⁷²Se in the p3/2–f5/2–p1/2 shell model with pairing and quadrupole forces, spin 0

⁷²Se is modelled as six protons and ten neutrons outside an inert ⁵⁶Ni core, in the finite basis of the orbits 1p3/2, 0f5/2 and 1p1/2 at ε = 0, 0.8 and 1.1 MeV. They interact only through isovector pairing of time-reversed states, with G = 0.3 MeV (so that a J = 0 pair in one orbit gains (j + ½)G), and the force −0.1 MeV·(r₁r₂/b²)² P₂(cos θ₁₂) between distinct nucleons, for oscillator orbitals of length b. Bound E, the lowest of the 355 levels with spin I = 0.

Bounds are rounded outwards (lower ones down, upper ones up). Gaps come from the printed numbers, and each set of other percentages is rounded to sum to 100%, counting any unlisted rest.

Diagonal elements of the interaction V, in MeV:
p3/2–p3/2, J = 0…3: −1.00, −0.08, 0.24, −0.08
p3/2–f5/2, J = 1…4: −0.35, 0.10, 0.20, −0.15 (T = 0) and −0.30, −0.01, 0.31, −0.08 (T = 1)
p3/2–p1/2, J = 1, 2: −0.41, −0.08 (T = 0) and 0.41, 0.08 (T = 1)
f5/2–f5/2, J = 0…5: −1.36, −0.30, −0.05, 0.19, 0.23, −0.17
f5/2–p1/2, J = 2, 3: 0.06, −0.28 (T = 0) and −0.06, 0.28 (T = 1)
p1/2–p1/2, J = 0, 1: −0.30, 0
Between J = 0 pairs in p3/2, f5/2, p1/2, V ≈ [−1.00, −0.83, −1.00; −0.83, −1.36, −1.00; −1.00, −1.00, −0.30].

Average over all determinants of protons (p3/2)⁴ (f5/2)², neutrons (p3/2)⁴ (f5/2)⁶. Pair counts times means of the unrounded V, isospin 0 then 1, are 10·(−0.0810) + 18·0.0350 for p3/2–p3/2, 16·(−0.0200) + 48·0.0200 for p3/2–f5/2 and 7·(−0.0661) + 21·0.0326 for f5/2–f5/2. With Σε = 6.4, this centroid, taken without regard to spin, is 7.08.

H is the sum over 120 pairs of V + (ε₁ + ε₂)/15, whose lowest eigenvalues, with their (J, T), are at least −2.744 (0, 1), −0.959 (1, 0), −0.781 (1, 0), −0.684 (2, 0), −0.651 (2, 1) and −0.566 (3, 0). So E ≥ 120·(−2.744) ≥ −329.28. By Yang's bound one pair state holds at most 16·10/(2·24) = 10/3 pairs, so filling the multiplets gives E ≥ 10·(−2.744) + 10·(−0.959) + 10·(−0.781) + (50/3)·(−0.684) + 50·(−0.651) + (70/3)·(−0.566) ≥ −102.00.

Minimizing ⟨H⟩ over two-body density matrices that obey necessary conditions gives a lower bound. Coupled to good angular momentum, the matrix has 63 entries, with ⟨I²⟩ = 0 and ⟨T²⟩ ≥ 6. D, Q and G require ⟨O†O⟩ ≥ 0 for O = aa, a†a† and a†a, and T1 and T2 require ⟨O†O + OO†⟩ ≥ 0 for a†a†a† and a†a†a, in blocks labelled by the rank and isospin of O. Where a row's optimum clearly violates a block not yet imposed, one is named. The last row gives up isospin averaging, to fix exactly Z = 6 valence protons.
conditions | blocks, largest size | E ≥ | gap | violated eigenvalue | time
D | 10, 5 | −203.79 | 3474% | G(1, 0): −17 | 20 ms
DQ | 20, 5 | −41.78 | 728% | G(1, 0): −3.0 | 30 ms
DG | 22, 8 | −8.75 | 168% | Q(3, 0): −0.23 | 70 ms
DQG | 32, 8 | −3.77 | 84% | T2(1/2, 1/2): −0.19 | 90 ms
+T1 | 45, 22 | −3.47 | 79% | T2(1/2, 1/2): −0.19 | 0.2 s
+T2 | 60, 66 | 0.06 | 19% | – | 0.8 s
+sharp Z | 64, 130 | 0.75 | 7.3% | – | 16 s
From above, diagonalization (7,562 states, 0.7 s) gives 1.18. So 0.75 ≤ E ≤ 1.18 MeV, with the lower bound from the +sharp Z row, whose own certificate isn't printed. Gaps to that upper bound are shares of 5.90 MeV, the trial state's gain below the centroid.

In the trial state, the DQG certificate's squares make up its gap of 4.95 MeV (Q 56%, G 44%). Of its 12 G blocks, these matter most. Listed, from unrounded values, are the lowest eigenvalue at the DQ optimum, the MeV lost if the block is dropped, its squares' value in the trial state, and the main transitions in its leading square (where that is well determined).
block | eigenvalue | loss | value | transitions
(1, 0) | −3.00 | 2.6 | 0.33 | –
(3, 0) | −1.58 | 1.4 | 0.42 | 51% p1/2→f5/2, 22% f5/2→p1/2, 18% f5/2→f5/2
(2, 0) | −2.17 | 0.98 | 0.48 | 31% p1/2→f5/2, 19% f5/2→p3/2, 16% f5/2→p1/2
(1, 1) | −0.79 | 0.55 | 0.83 | 36% p1/2→p1/2, 24% f5/2→p3/2, 16% p3/2→f5/2
(0, 0) | 2.00 | 0.041 | 0.08 | –
(5, 0) | −0.44 | 0.0091 | 0.02 | 100% f5/2→f5/2

The orbits' occupations (uncertified), and the number of pairs in the fullest J = 0 isotriplet:
optimum | p3/2 | f5/2 | p1/2 | pairs
DQ | 5.57 | 8.43 | 2.00 | 19.72
DQG | 5.80 | 8.19 | 2.01 | 4.11
+T1 | 5.78 | 8.04 | 2.17 | 4.15
+T2 | 6.30 | 8.23 | 1.47 | 3.30
diagonalization | 6.38 | 8.13 | 1.49 | 3.35

The lowest level of each of these spins, with the same H, has these two lower bounds and upper bound:
I | DQG | +T2, proton number fixed exactly | E ≤
0 | −3.77 | 0.75 | 1.18
2 | −3.40 | 1.18 | 2.46
4 | −2.52 | 2.26 | 3.85
6 | −1.11 | 4.09 | 5.57
8 | 0.98 | 6.79 | 8.01
10 | 3.90 | 10.56 | 10.81
These figures can't order I = 2 against I = 0. Above the I = 0 level, I = 4 lies at 1.08 to 3.10, I = 6 lies at 2.91 to 4.82 and I = 8 lies at 5.61 to 7.26 MeV, and I = 10 lies above it too.